Weighted clusters for the spin-1/2 J–Q model on the checkerboard lattice, J = (1, 0.5), Q = 1

Spins 1/2 sit on the infinite checkerboard lattice (a square lattice with both diagonals in every other square). Its 2D cell has two sites (A1, A2), and A2(1,0) is A2 shifted by (1,0) cells. Each cell's six bonds form two symmetry classes:
class 1, J₁ = 1: A1–A2, A1–A2(1,0), A1–A2(0,1), A1–A2(1,1) (making a connected net)
class 2, J₂ = 0.5: A1–A1(0,1), A2–A2(1,0) (making chains)
H = Σ J Sᵢ·Sⱼ − Q Σ R counts each bond once, with Q = 1 and ħ = 1. Each cell has a term R on the ring A1–A2(1,0)–A1(1,0)–A2(1,1). On a ring 1–2–3–4, R = Π₁₂Π₃₄ + Π₁₄Π₂₃, with the singlet projector Πᵢⱼ = 1/4 − Sᵢ·Sⱼ. Bound the ground-state energy per site, e.

Bounds are rounded outwards (lower ones down, upper ones up). Unless stated otherwise, gaps and percentages come from the printed numbers.

Let c₁, c₂ be the means of ⟨S·S⟩ over each class and r that of ⟨R⟩ over the rings. Then e = 2c₁ + 0.5 c₂ − 0.5 r. One bond has S·S = −3/4, 1/4 at total spin 0, 1, with levels −0.75, 0.25 in class 1; −0.375, 0.125 in class 2. R lies between 0 and 3/2. Term by term, e ≥ −2 × 0.75 − 0.375 − (1/2) × 1.5 = −2.6250.

Any state bounds e from above. These repeat a unit along the given cell vectors, perhaps with commuting or disjoint gates on top, so that interval arithmetic can evaluate them on the infinite lattice.
optimized unit | repeated by | e ≤
two unentangled spins | (1,0) (0,1) | −0.625 + 10⁻⁶
one 16-site cluster | (2,2) (2,−2) | −0.8962
one 16-site cluster joined by three 4-site gates | (2,2) (2,−2) | −0.9502

For Anderson's cluster bound, spread one cell's total couplings, 4 for c₁, 1 for c₂ and −1 for r, over the matching terms in a cluster, to make an operator W. Averaged over its symmetry copies, ⟨W⟩ = 2e in the ground state, so e ≥ λ/2 for its lowest eigenvalue λ. The weights can be tuned, and other terms added with weights that cancel over equivalent places, since neither changes that average. These are five of 38 clusters tried with tuned weights, each the best trade-off of bound and simplicity in its size range, except III, picked as a weaker contrast:
I, a tetrahedron with four of its twelve neighbours: A1, A2, A1(0,−1), A2(1,0), A1(−1,0), A1(−1,−1), A2(0,1), A2(0,−1)
II, a tetrahedron with six of its twelve neighbours: A1, A2, A1(0,−1), A2(1,0), A1(−1,0), A1(−1,−1), A2(0,1), A2(0,−1), A2(1,1), A2(1,−1)
III, a class-1 square with its eight neighbours: A1, A2, A1(−1,0), A2(0,1), A1(0,1), A1(0,−1), A2(1,0), A2(−1,0), A1(−1,1), A1(−1,−1), A2(1,1), A2(−1,1)
IV, A1 with its six neighbours and six further sites: A1, A1(0,1), A1(0,−1), A2, A2(1,0), A2(0,1), A2(1,1), A1(1,0), A1(−1,0), A1(1,1), A1(1,−1), A1(−1,1), A1(−1,−1)
V, A1 with its six neighbours and eight further sites: A1, A1(0,1), A1(0,−1), A2, A2(1,0), A2(0,1), A2(1,1), A1(1,0), A1(−1,0), A1(0,2), A1(0,−2), A1(1,1), A1(1,−1), A1(−1,1), A1(−1,−1)

The table has certified lower bounds on e, with the number of free weights in brackets. The gap is from a row's best bound to the best trial state's energy, relative to 0.8877, that state's depth below the infinite-temperature energy −0.0625.
cluster | sites | bonds by class | equal weights | tuned weights | added pair terms | added four-site terms | gap | seconds
I | 8 | 10+3 | −1.3066 | −1.0784 (6) | −1.0628 (10) | −1.0571 (52) | 12% | 0.3
II | 10 | 12+5 | −1.2309 | −1.0602 (8) | −1.0476 (17) | −1.0420 (166) | 10% | 5
III | 12 | 16+8 | −1.3866 | −1.0842 (2) | −1.0568 (4) | −1.0513 (28) | 11% | 1
IV | 13 | 16+8 | −1.1238 | −1.0382 (5) | −1.0259 (14) | not run | 8.5% | 0.8
V | 15 | 16+10 | −1.1832 | −1.0382 (6) | −1.0230 (19) | not run | 8.2% | 13
On V, tuned weights close 62% of the gap from −1.1832 and added pair terms 6.5%. The 10 sites of II beat the 12 of III by 0.0093.

Number the sites of IV from 1 to 13. Each row's terms share its weight evenly.
for | terms | equal weight | mean in a ground state of that W | tuned weight
c₁ | 1–4, 1–5, 1–6, 1–7 | 1 | −0.333 | 2.4
c₁ | 2–6, 2–7, 3–4, 3–5 | 1 | −0.269 | 1.06
c₁ | 4–9, 5–8, 6–9, 7–8 | 1 | −0.477 | −0.57
c₁ | 4–13, 5–11, 6–12, 7–10 | 1 | −0.218 | 1.11
c₂ | 1–2, 1–3 | 0.25 | 0.163 | 0.23
c₂ | 4–5, 6–7 | 0.25 | 0.126 | 0.3
c₂ | 8–10, 8–11, 9–12, 9–13 | 0.5 | 0.123 | 0.47
r | 1–5–8–7, 9–4–1–6 | −1 | 1.085 | −1
Equal weights let c₁ be −0.477 on 4–9 but −0.218 on the equivalent 4–13. Tuning gives these two terms the weights −0.14 and 0.28, and both means become −0.336 in a mixture of the tuned W's lowest states. For total Sᶻ = 1/2, 3/2, 5/2, 7/2, 9/2, W's lowest levels are −2.0766, −2.0766, −2.0766, −1.6099, −1.0835, and no other sector goes below the least of them. With these rounded weights, interval Cholesky factorization proves W ≥ −2.0767, so e ≥ −1.0384. The table's −1.0382 comes from a separate certificate, with the weights tuned to seven decimals.

That optimum still tells apart operators that the lattice makes equivalent. Added terms equalize the sets (a), (b) and (c) in turn, each the best of up to four tried, using five of the nine further free weights.
set | added terms | mean just before its turn | weight
(a) | S·S on 1–8, 1–9 | 0.166 | −0.358
(a) | S·S on 2–10, 2–12, 3–11, 3–13 | 0.225 | 0.263
(a) | S·S on 4–6, 5–7 | 0.186 | 0.095
(b) | S·S on 1–10, 1–11, 1–12, 1–13 | 0.126 | −0.332
(b) | S·S on 2–8, 2–9, 3–8, 3–9 | 0.185 | 0.284
(b) | S·S on 4–7, 5–6 | 0.146 | 0.048
(c) | S·S on 2–3 | 0.161 | −0.046
(c) | S·S on 10–11, 12–13 | 0.199 | 0.046
The eight earlier weights are now 2.534, 1.096, −0.626, 0.996, 0.293, 0.393, 0.314, −1. With this rounding, W ≥ −2.0527, so e ≥ −1.0264, a gain of 0.012. With unrounded weights, the three steps bring 56.2%, 38.5% and 5.3% of the gain. The table's −1.0259 comes from a separate certificate, with all 14 free weights tuned to seven decimals.

The best lower bound is the table's entry for V with added pair terms, whose certificate isn't printed. So −1.0230 ≤ e ≤ −0.9502, which is 0.3252 to 0.3980 below the unentangled state's −0.625. Diagonalizing 20 sites with periods (3,−1) (1,3) gives an uncertified −1.0064.
uncertified mean | optimum of cluster V | best trial state | difference × coefficient in e
c₁ | −0.3257 | −0.3237 | 0.0040
c₂ | 0.1406 | 0.1696 | 0.0145
r | 0.8839 | 0.7753 | 0.0543
The last column adds up to 0.0728, which is cluster V's gap.

Retuning cluster IV, without added terms, at other values of Q gives these bounds, beside its uncertified means:
Q | e ≥ | c₁ | c₂ | r
0.25 | −0.7070 | −0.34 | 0.18 | 0.86
0.5 | −0.8161 | −0.34 | 0.17 | 0.88
0.75 | −0.9267 | −0.34 | 0.17 | 0.89
1.25 | −1.1504 | −0.33 | 0.16 | 0.90
1.5 | −1.2629 | −0.33 | 0.16 | 0.90
2 | −1.4889 | −0.33 | 0.15 | 0.91
Used as a trial state at another Q, the original ground state has energy e + (−0.5 r)(Q − 1), which can't be below that row's bound. Since e ≤ −0.9502, Q = 2 gives r ≤ (−1.4889 + 0.9502)/(−0.5) ≤ 1.078 and Q = 0.25 gives r ≥ (−0.7070 + 0.9502)/0.375 ≥ 0.648.